Thermal correlation of the spin-½ Heisenberg antiferromagnet on the sodalite net at T = 6

The infinite sodalite net has sites A to F in each cell (x,y,z). The bonds are A–B, A–C, A–D(1,0,0), A–E(0,0,−1), B–C(0,1,0), B–D, B–F(0,0,−1), C–E, C–F(1,0,0), D–E(0,1,0), D–F, E–F and their translates, where a bare letter means cell 0. Each site has Pauli matrices σ = (X, Y, Z), and H is the sum of σᵢ·σⱼ over bonds. Bound ⟨Z₁Z₂⟩, where spin 1 is on A and spin 2 is on B, in any equilibrium state at temperature T = 6 that has all of H's symmetries.

Bounds are rounded outwards (lower ones down, upper ones up), unless marked "about". Gaps come from the printed numbers.

In equilibrium no local operator a can lower the free energy, which gives the energy–entropy balance ⟨a†[H,a]⟩/T ≥ ⟨a†a⟩ ln(⟨a†a⟩/⟨aa†⟩). The right side is convex, and so at least its tangent (1 + t)⟨a†a⟩ − c⟨aa†⟩ whenever c ≥ eᵗ.

Number the nearby sites 3 = C, 4 = D(1,0,0), 5 = E(0,0,−1), 6 = C(0,1,0), 7 = D, 8 = F(0,0,−1). Then [H, Z₁] = −2iY₁X₂ + 2iX₁Y₂ − 2iY₁X₃ + 2iX₁Y₃ − 2iY₁X₄ + 2iX₁Y₄ − 2iY₁X₅ + 2iX₁Y₅, and so on. Symmetry, with complex conjugation, reduces the averages needed below to m₁ = ⟨Z₁Z₂⟩, m₂ = ⟨Z₂Z₃⟩ and m₃ = ⟨Z₂Z₅⟩. Each inequality is scaled to whole numbers.

For a lower bound:
a = X₂ − X₁ − iY₁Z₂ + iZ₁Y₂ has ⟨a†a⟩ = 4 − 12m₁, ⟨aa†⟩ = 4 + 4m₁ and ⟨a†[H,a]⟩ = 16 − 120m₁ + 48m₂ + 24m₃, and with t = 3/2, c = 9/2 gives 8 + 21m₁ + 6m₂ + 3m₃ ≥ 0.
The positive operator (1 − X₂X₅)(1 − Y₂Y₅) gives 1 − 3m₃ ≥ 0.
The positive operator (1 − X₂X₃)(1 − Y₂Y₃) gives 1 − 3m₂ ≥ 0.
Added with weights 1, 1, 2, these make 11 + 21m₁ ≥ 0. So m₁ ≥ −11/21, about −0.524.

For an upper bound:
a = X₁X₂ + Y₁Y₂ + Z₁Z₂ has ⟨a†a⟩ = 3 − 6m₁, ⟨aa†⟩ = 3 − 6m₁ and ⟨a†[H,a]⟩ = −72m₁ + 48m₂ + 24m₃, and with t = 0, c = 1 gives −3m₁ + 2m₂ + m₃ ≥ 0.
a = X₂ − X₁ + iY₁Z₂ − iZ₁Y₂ has ⟨a†a⟩ = 4 + 4m₁, ⟨aa†⟩ = 4 − 12m₁ and ⟨a†[H,a]⟩ = −16 − 88m₁ − 16m₂ − 8m₃, and with t = −1/4, c = 11/14 gives −53 − 569m₁ − 56m₂ − 28m₃ ≥ 0.
Added with weights 26, 1, these make −53 − 647m₁ − 4m₂ − 2m₃ ≥ 0. As no m exceeds 1 in size, m₁ ≤ −47/647, about −0.073.

Imposing this for every a on k connected sites, at 12 equally spaced t up to ±1.375, with stationarity and positive density matrices on k + 1 sites, is a semidefinite program. Gaps are relative to the size of a 14-site cluster's uncertified −0.17.
k | shapes of k sites | unknown averages | m₁ ≥ | m₁ ≤ | gap | time
1 | 1 | 1 | −1.000 | 0.003 | 590% | 0.05 s
2 | 1 | 3 | −0.522 | −0.081 | 259% | 0.07 s
3 | 2 | 24 | −0.412 | −0.093 | 188% | 0.9 s

At k = 3, the range is [−0.556, 0.334] without the balance inequalities, [−0.556, −0.093] with only the negative t, [−0.412, −0.078] with only the positive t, and [−0.463, −0.091] with four t up to ±1.125. Leaving out stationarity changes neither end by as much as 0.001. At other temperatures, with the t spaced to suit, it is [−0.055, −0.036] at T = 24, [−0.150, −0.062] at T = 12, [−0.556, −0.121] at T = 3 and [−0.556, −0.139] at T = 3/2.